Ground-state bootstrap of three planar rotors with chiral coupling

The angles φⱼ have period 2π, and nⱼ = −i ∂/∂φⱼ has no cut-off. H = 0.5n₁² + n₂² + n₃² + V, with
  V = −6 cos 2φ₁ + 6 sin(φ₁ − φ₂) − 6 cos 2φ₂ + 6 sin(φ₂ − φ₃) − 6 cos 2φ₃.
Bound the ground energy E₀ on both sides.

Bounds are rounded outwards (lower ones down, upper ones up). Gaps and growth factors come from the printed numbers.

The ground state is invariant under (φ₁, φ₂, φ₃) → (−φ₁, −φ₂ + π, −φ₃) and (φ₁, φ₂, φ₃) → (φ₁ + π, φ₂ + π, φ₃ + π). For an angle θ, write i[H, θ] = 2κm with [θ, m] = i, and V′ = i[m, V]. The stationarity of m sin tθ is the recursion 2κt⟨m cos tθ m⟩ = ⟨V′ sin tθ⟩ − ½κt³⟨cos tθ⟩. For instance, at t = 1:
  θ = 2φ₁: κ = 2, m = 0.5n₁, V′ = 6 sin 2φ₁ + 3 cos(φ₁ − φ₂)
    ⟨m cos θ m⟩ = 0.75 − 0.25⟨cos 2φ₁⟩ + 0.375⟨sin(φ₁ + φ₂)⟩ − 0.75⟨cos 4φ₁⟩ + 0.375⟨sin(3φ₁ − φ₂)⟩
  θ = φ₁ − φ₂: κ = 1.5, m = (n₁ − 2n₂)/3, V′ = 4 sin 2φ₁ + 6 cos(φ₁ − φ₂) − 8 sin 2φ₂ − 4 cos(φ₂ − φ₃)
    ⟨m cos θ m⟩ = (24⟨cos(φ₁ + φ₂)⟩ − 8⟨sin(φ₁ − φ₃)⟩ − 3⟨cos(φ₁ − φ₂)⟩ − 8⟨cos(3φ₁ − φ₂)⟩ + 12⟨sin(2φ₁ − 2φ₂)⟩ − 8⟨sin(φ₁ − 2φ₂ + φ₃)⟩ − 16⟨cos(φ₁ − 3φ₂)⟩)/12
  θ = 2φ₂: κ = 4, m = 0.5n₂, V′ = −3 cos(φ₁ − φ₂) + 6 sin 2φ₂ + 3 cos(φ₂ − φ₃)
    ⟨m cos θ m⟩ = (6 − 3⟨sin(φ₁ + φ₂)⟩ − 4⟨cos 2φ₂⟩ + 3⟨sin(φ₂ + φ₃)⟩ + 3⟨sin(φ₁ − 3φ₂)⟩ − 6⟨cos 4φ₂⟩ + 3⟨sin(3φ₂ − φ₃)⟩)/16

For a real periodic F, H is the local energy ε = (H exp F)/exp F plus a positive form in the operators ∂ⱼ − ∂ⱼF. Take
  F = cos 2φ₁ − 0.9 sin(φ₁ − φ₂) + 0.6 cos 2φ₂ − 0.8 sin(φ₂ − φ₃) + 0.7 cos 2φ₃
  ∂₁F = −2 sin 2φ₁ − 0.9 cos(φ₁ − φ₂)
  ∂₂F = 0.9 cos(φ₁ − φ₂) − 1.2 sin 2φ₂ − 0.8 cos(φ₂ − φ₃)
  ∂₃F = 0.8 cos(φ₂ − φ₃) − 1.4 sin 2φ₃
  ε = −3.9475 − 4 cos 2φ₁ + 0.18 sin(φ₁ + φ₂) + 0.72 cos(φ₁ − φ₃) + 4.65 sin(φ₁ − φ₂) − 3.6 cos 2φ₂ + 0.16 sin(φ₂ + φ₃) + 4.4 sin(φ₂ − φ₃) − 3.2 cos 2φ₃ + cos 4φ₁ − 0.9 sin(3φ₁ − φ₂) − 0.6075 cos(2φ₁ − 2φ₂) + 0.72 cos(φ₁ − 2φ₂ + φ₃) − 1.08 sin(φ₁ − 3φ₂) + 0.72 cos 4φ₂ − 0.96 sin(3φ₂ − φ₃) − 0.64 cos(2φ₂ − 2φ₃) − 1.12 sin(φ₂ − 3φ₃) + 0.98 cos 4φ₃
A sum of squares proves ε ≥ −15.2, so E₀ ≥ −15.2.

At level L, an operator O combines products of up to L of V's exponentials, and of up to L − 1 with one nⱼ. Every state has ⟨O†O⟩ ≥ 0, and the ground state is stationary and has ⟨O†[H, O]⟩ ≥ 0 too. The least and greatest ⟨H⟩ that they allow bound E₀, by exactly checked semidefinite duals. The gap is from the lower bound to the best trial energy, relative to the zero-point energy, E₀ − min V ≈ 8.38.

L | operators | lower, from ⟨O†O⟩ alone | lower | upper | gap | seconds
1 | 14 | −14.88 | −14.58 | none | 0.11 | 0.1
2 | 86 | −13.719 | −13.689 | −9.14 | 0.0024 | 28

Trial states give E₀ ≤ −13.33 (a product state) and E₀ ≤ −13.669 (all |nⱼ| ≤ 13). With constraints left out at level 2:

restriction | lower | distance from the best trial energy grows by
⟨O†[H, O]⟩ ≥ 0 only at level 1, stationarity kept | −13.714 | ×2.3
no new operator uses 2φ₂ | −13.764 | ×4.8
no new operator uses φ₂ − φ₃ | −13.733 | ×3.2

The constraints bound other means too. The last two columns are uncertified.

mean of | certified at level 2, with ⟨H⟩ ≤ the trial energy | an optimum of ⟨O†O⟩ ≥ 0 at level 1 | product state
sin(φ₁ − φ₂) | [−0.652, −0.626] | −0.63 | −0.59
sin(φ₂ − φ₃) | [−0.649, −0.624] | −0.63 | −0.59
cos 2φ₁ | [0.742, 0.759] | 0.74 | 0.75
cos 2φ₂ | [0.133, 0.223] | 0.32 | 0.28

The harmonic approximation min V + ½Σω, with min V ≈ −22.045 and ω ≈ 4.92, 6.39, 7.50, gives −12.64, which is provably too high.